Pairing of 8 active electrons in shells of a spherical metal cluster: quasi-spin bounds

Above five frozen levels, the model keeps three levels (2p, 1g, 2d) at ε = 0, 0.7, 2.3 (in model units), with room for Ω = 3, 9, 5 time-reversed pairs. All 8 electrons are paired (seniority 0). With p_j pairs in level j, and S₊ = Σ S_j₊ creating a pair in any state,
H = 1.4 p₂ + 4.6 p₃ − G S₊S₋, G = 0.4.
Bound the lowest energy E in this sector.

Bounds are rounded outwards (lower ones down, upper ones up), and the terms that go into them to the safe side. Gaps come from the printed numbers, unless stated otherwise.

The levels are quasi-spins 3/2, 9/2, 5/2, with S_j₊S_j₋ = p_j(Ω_j − p_j + 1). The Fermi sea p = (3, 1, 0) gives E ≤ 1.4 − 0.4·(3·1 + 1·9) = −3.4. The total quasi-spin is ≤ 17/2, so its Casimir gives S₊S₋ ≤ 4·14 = 56 and E ≥ 1.4 − 0.4·56 = −21. The state φ that attains 56 fills each level to 4/17, and has energy (4/17)·35.6 − 22.4 ≤ −14.02.

Cauchy–Schwarz. With weights w = 0.22, 0.5, 0.28 of sum 1, S₊S₋ ≤ Σ S_j₊S_j₋/w_j, so H ≥ Σ f_j(p_j) with convex f_j:
f₁ = −(0.4/0.22) p(4 − p), increments −5.45, −1.82, 1.82
f₂ = 1.4 p − (0.4/0.5) p(10 − p), increments −5.80, −4.20, −2.60, −1.00, …, 7.00
f₃ = 4.6 p − (0.4/0.28) p(6 − p), increments −2.54, 0.31, 3.17, 6.03, 8.89
The 4 smallest increments end at −2.60 (next: −2.54) and give p = (1, 3, 0), so E ≥ −5.455 − 12.6 + 0 ≥ −18.06.

Schur complement. The state φ draws 4 of 17 places without replacement, so its energy variance is (4·13/16)·[123.44/17 − (35.6/17)²] ≤ 9.347. Orthogonal to φ the quasi-spin is ≤ 15/2, so S₊S₋ ≤ 3·13 and H ≥ 1.4 − 0.4·39 = −14.2. With φ's energy rounded down, the lower root of (−14.024 − E)(−14.2 − E) = 9.347 gives E ≥ −17.18.

Two-level pieces. Write H as a sum of two pieces, each with one step of the spectrum and a share of G, so that E is at least the sum of their minima. With q pairs above level k, a piece is tridiagonal in q, for two quasi-spins that Perron–Frobenius makes maximal.
k | piece | quasi-spins | q | lowest ≥
1 | 1.4 q − 0.144 S₊S₋ | 3/2, 7 | 1 to 4 | −3.912
2 | 3.2 q − 0.256 S₊S₋ | 6, 5/2 | 0 to 4 | −11.851
Piece 1 has diagonal (−1.048, −1.52, −1.416, −0.736) and off-diagonal −0.144·(√78, 12, √132). Shifted by 3.912, its pivots are 2.86, 1.83, 0.862, 0.00017 > 0.
Piece 2 has diagonal (−9.216, −5.76, −1.28, 4.224, 10.752) and off-diagonal −0.256·(√180, √240, √198, √96). Shifted by 11.851, its pivots are 2.64, 1.61, 0.827, 0.381, 6.1 > 0.
Summing both, E ≥ −15.763.

Barta. No off-diagonal element of H is positive, so E is at least the least local energy Hψ/ψ of any ψ > 0. With the amplitude Π x_j^p_j on each placement of the 4 pairs, Hψ/ψ = Σ 2ε_j p_j − G[4 + (Σ p_j/x_j)(Σ (Ω_j − p_j) x_j)]. For x = 1, 0.7869, 0.5263, the five lowest of the 14 fillings p and the highest are
(0, 0, 4): 18.4 − 0.4·(4 + 7.6003·10.6084) ≥ −15.451
(0, 4, 0): 5.6 − 0.4·(4 + 5.0833·9.566) ≥ −15.451
(3, 1, 0): 1.4 − 0.4·(4 + 4.27081·8.9267) ≥ −15.450
(1, 3, 0): 4.2 − 0.4·(4 + 4.8125·9.3529) ≥ −15.405
(2, 2, 0): 2.8 − 0.4·(4 + 4.54162·9.1398) ≥ −15.404
(2, 0, 2): 9.2 − 0.4·(4 + 5.80012·9.661) ≥ −14.814
So E ≥ −15.451.

The projected BCS state (S₁₊ + 0.79 S₂₊ + 0.52 S₃₊)⁴|0⟩/4! has a squared norm of about 263, the t⁴ coefficient of (1 + t)³ (1 + 0.6241 t)⁹ (1 + 0.2704 t)⁵. It has ⟨p⟩ ≈ 1.09, 2.29, 0.621 and, from unrounded values, Σ 2ε_j⟨p_j⟩ ≤ 6.0648 and ⟨S₊S₋⟩ ≥ 53.32028, so E ≤ 6.0648 − 0.4·53.32028 ≤ −15.2633. Barta's least and greatest local energies Hψ/ψ for a converged ψ > 0 (14 components, 10 ms) give −15.2642 ≤ E ≤ −15.2641, with ⟨p⟩ ≈ 1.08, 2.30, 0.611. That upper bound is a gain of 11.8641 on the sea, of which this projected state misses 0.0067%.

The column G = 0.4 gives the gap from each lower bound above to −15.2641, as a share of that gain. The other two use their own gains, and retuned, unrounded bounds.
method | G = 0.1 | G = 0.4 | G = 1.6 | time
Casimir | 360% | 48% | 10% | <1 ms
Cauchy–Schwarz | 53% | 24% | 20% | 40 ms
Schur | 329% | 16% | 0.18% | <1 ms
two-level pieces | 79% | 4.2% | 0.21% | 8 ms
Barta | 27% | 1.6% | 0.11% | 30 ms